Choosing moments to bound the energy of a seven-site cluster with 11 bonds in the extended Hubbard model

The seven sites have one orbital each, and the 11 bonds are 1–2–3–4–5, 1–4, 1–5, 1–6, 1–7, 2–6, 3–6 and 4–6. The Hamiltonian is H = −t Σ hᵢⱼ + U Σ nᵢ↑nᵢ↓ + V Σ (nᵢ − 1)(nⱼ − 1), where hᵢⱼ = Σσ (c†ᵢσ cⱼσ + h.c.) hops along a bond. Here t = 1, U = 6 and V = 2 on the bonds, so energies are in units of t.

E₀ is the lowest energy of this finite lattice model with four electrons. Which of 11 families of constraints raise a lower bound on it most cheaply?

Bounds are rounded outwards (lower ones down, upper ones up), and in the table of candidates, shares between 1.5% and 2% are rounded down. Unless stated otherwise, gaps and percentages come from the printed numbers.

The one-electron levels are −3.530, −1.035, −0.474, 0.384, 0.843, 1.660 and 2.152, so four free electrons close a shell below a gap of 0.561, at a total of −9.13. With the interaction, the best determinant found, which breaks spin symmetry with |n↑ − n↓| up to 0.39, gives E₀ ≤ −5.592, and a Lanczos vector of spin 0 over 441 determinants gives E₀ ≤ −6.302. Their difference, 0.710, serves as the correlation energy.

A ground state makes the matrix ⟨A†B⟩ positive semidefinite for A, B in any list of operators, and has ⟨A†(Σnᵢ − 4)⟩ = 0, so the least ⟨H⟩ under these conditions is a lower bound. The first list has 1, cᵢσ, nᵢ, nᵢ↑nᵢ↓, cᵢ↑cᵢ↓, the spins Sᵢ and their adjoints. Averaging over spin rotations leaves 161 unknown moments, and the bound is −9.007. No state has the optimal moments found. They make site 1 empty, single and double with probabilities p₀ = 0.000, p₁ = 0.937 and p₂ = 0.063, for which Cauchy–Schwarz limits √(⟨h₁₂⟩² + ⟨h₁₄⟩² + ⟨h₁₅⟩² + ⟨h₁₆⟩² + ⟨h₁₇⟩²) to √(8p₁)(√p₀ + √p₂) = 0.69, yet they have √(0.086² + 1.214² + 1.316² + 0.310² + 0.686²) = 1.94.

At site 2 the equations of motion are
  [c₂↑, H] = −c₁↑ − c₃↑ − c₆↑ + 6n₂↓c₂↑ + φc₂↑,
  [n₂↓c₂↑, H] = 6n₂↓c₂↑ + φn₂↓c₂↑ − (n₂↓c₁↑ − S⁻₂c₁↓ + c†₁↓c₂↑c₂↓) − (n₂↓c₃↑ − S⁻₂c₃↓ + c†₃↓c₂↑c₂↓) − (n₂↓c₆↑ − S⁻₂c₆↓ + c†₆↓c₂↑c₂↓),
where φ = 2(n₁ − 1) + 2(n₃ − 1) + 2(n₆ − 1) is the potential of the other sites.
They suggest some of these 11 candidates, each taken together with adjoints, spin-rotated images and i ↔ j:
- Hubbard operators: nᵢ↓cᵢ↑ on the 7 sites
- bond hops: c†ᵢσ cⱼσ′ on the 11 bonds
- bond pairs: cᵢσ cⱼσ′ on the 11 bonds
- spin-dressed electrons: Sᶻᵢcⱼ↑ + S⁻ᵢcⱼ↓ on the 11 bonds
- charge-dressed electrons: nᵢcⱼ↑ on the 11 bonds
- electron triples: cᵢ↑cᵢ↓cⱼ↑ on the 11 bonds
- spin twists: Sᵢ×Sⱼ on the 11 bonds
- distant charge dressings: nᵢcₖ↑ on the 9 pairs i, k two bonds apart
- distant pairs: cᵢσ cₖσ′ on the 9 pairs i, k two bonds apart
- two-site density matrices: ρ ⪰ 0 on the 11 bonds
- three-site density matrices: ρ ⪰ 0 on the 19 connected triples

Each round tries every candidate left. The table gives the share of the remaining gap that it closes, and in brackets the moments that it adds. Of those that close at least 2% and a third of the round's largest share, the best per added moment is kept. A row ends when its family is kept. Nothing tried in round 6 reaches 2%, so we stop there. Figures for sets whose bounds aren't printed use unrounded values.

candidate | round 1 | round 2 | round 3 | round 4 | round 5 | round 6
Hubbard operators | 25% (63)
bond hops | 71% (336) | 64% (314) | 40% (266) | 13% (194) | 2% (137) | 1% (108)
bond pairs | 23% (187) | 11% (165) | 10% (165) | 9% (136) | 0% (107) | 0.4% (64)
spin-dressed electrons | 0% (334) | 12% (381) | 27% (653) | 71% (720)
charge-dressed electrons | 44% (312) | 65% (359) | 67% (377)
electron triples | 1% (314) | 7% (292) | 8% (292) | 5% (234) | 1.6% (234) | 1.5% (104)
spin twists | <0.1% (55) | 0% (55) | 0% (55) | 0% (55) | 0% (55) | 0% (26)
distant charge dressings | 26% (233) | 66% (278)
distant pairs | 3% (135) | 1% (117) | 0% (99) | 0% (99) | 0.1% (99) | 0% (85)
two-site density matrices | 22% (33) | 12% (0) | 13% (0) | 1% (0) | 0.2% (0) | 0% (0)
three-site density matrices | 66% (1352) | 72% (1292) | 57% (1236) | 55% (1045) | 37% (817)

round | added | moments | largest block | seconds for the kept set | E₀ ≥ | gap/correlation energy
1 | Hubbard operators | 224 | 14 | 0.05 | −8.325 | 285%
2 | distant charge dressings | 502 | 32 | 0.2 | −6.987 | 96%
3 | charge-dressed electrons | 879 | 49 | 1.0 | −6.531 | 32%
4 | spin-dressed electrons | 1599 | 71 | 3.2 | −6.369 | 9.4%
5 | three-site density matrices | 2416 | 71 | 13 | −6.344 | 5.9%

The spin-dressed electrons work together with the Hubbard operators: they raise the bound by under 0.001 in round 1, but by 0.250 in round 2. Once the distant charge dressings are in, the gain from bond hops falls from 1.303 to 0.273. Leaving one family out of the final set multiplies its gap by 5.6 (Hubbard operators), 4.5 (distant charge dressings), 4.3 (charge-dressed electrons), 2.5 (spin-dressed electrons) and 1.60 (three-site density matrices).

Here are some uncertified moments of the optima found, beside the trial state's. Spin correlations are left out where the energy needn't fix them yet.

moment | round 1 | round 2 | round 5 | trial state
⟨n₁⟩ | 1.105 | 1.156 | 1.170 | 1.190
⟨n₂⟩ | 0.450 | 0.401 | 0.376 | 0.360
⟨n₃⟩ | 0.734 | 0.795 | 0.833 | 0.847
⟨n₄⟩ | 0.613 | 0.564 | 0.443 | 0.420
⟨n₅⟩ | 0.360 | 0.364 | 0.395 | 0.395
⟨n₁↑n₁↓⟩ | 0.228 | 0.234 | 0.270 | 0.286
⟨n₂↑n₂↓⟩ | 0.011 | 0.013 | 0.013 | 0.012
⟨n₃↑n₃↓⟩ | 0.046 | 0.048 | 0.085 | 0.091
⟨n₄↑n₄↓⟩ | 0.031 | 0.028 | 0.022 | 0.022
⟨n₅↑n₅↓⟩ | 0.003 | 0.006 | 0.008 | 0.009
⟨h₁₂⟩ | 0.315 | 0.257 | 0.085 | 0.052
⟨h₁₄⟩ | 0.976 | 0.921 | 1.059 | 1.088
⟨h₁₅⟩ | 1.052 | 1.023 | 1.178 | 1.218
⟨h₁₆⟩ | 0.454 | 0.418 | 0.232 | 0.193
⟨h₁₇⟩ | 0.765 | 0.740 | 0.653 | 0.655
⟨S₁·S₂⟩ | – | – | −0.017 | −0.007
⟨S₁·S₄⟩ | – | – | −0.178 | −0.177
⟨S₁·S₅⟩ | – | – | −0.223 | −0.228
⟨S₁·S₆⟩ | – | – | −0.007 | 0.001

The mean occupations per one-electron orbital, each rounded on its own, are:

level | round 1 | round 2 | round 5 | trial state
−3.530 | 1.975 | 1.918 | 1.902 | 1.906
−1.035 | 1.526 | 1.486 | 1.659 | 1.697
−0.474 | 0.303 | 0.273 | 0.096 | 0.060
0.384 | 0.087 | 0.075 | 0.068 | 0.065
0.843 | 0.032 | 0.076 | 0.084 | 0.081
1.660 | 0.045 | 0.067 | 0.087 | 0.088
2.152 | 0.032 | 0.105 | 0.103 | 0.103

With the multipliers checked in interval arithmetic, the families kept give −6.344 ≤ E₀ ≤ −6.302. For other values of V, here is the bracket with the first list and Hubbard operators, and the share of it that one more family closes.

V | 0 | 0.75 | 1.5 | 3 | 6
E₀ ≤ | −7.303 | −6.531 | −6.226 | −8.026 | −19.483
E₀ ≥ | −8.024 | −7.856 | −7.992 | −10.248 | −21.520
bond hops | 30% | 51% | 59% | 87% | 92%
bond pairs | 3% | 13% | 9% | 28% | 71%
spin-dressed electrons | 73% | 39% | 21% | 3% | 10%
charge-dressed electrons | 49% | 62% | 63% | 84% | 99%
electron triples | 0% | 12% | 9% | 9% | 39%
spin twists | 0% | 0% | 0% | 0% | 0%
distant charge dressings | 24% | 56% | 65% | 79% | 93%
distant pairs | 2% | 2% | 1% | 2% | 11%
two-site density matrices | 19% | 21% | 15% | 16% | 51%
three-site density matrices | 67% | 73% | 72% | 85% | 98%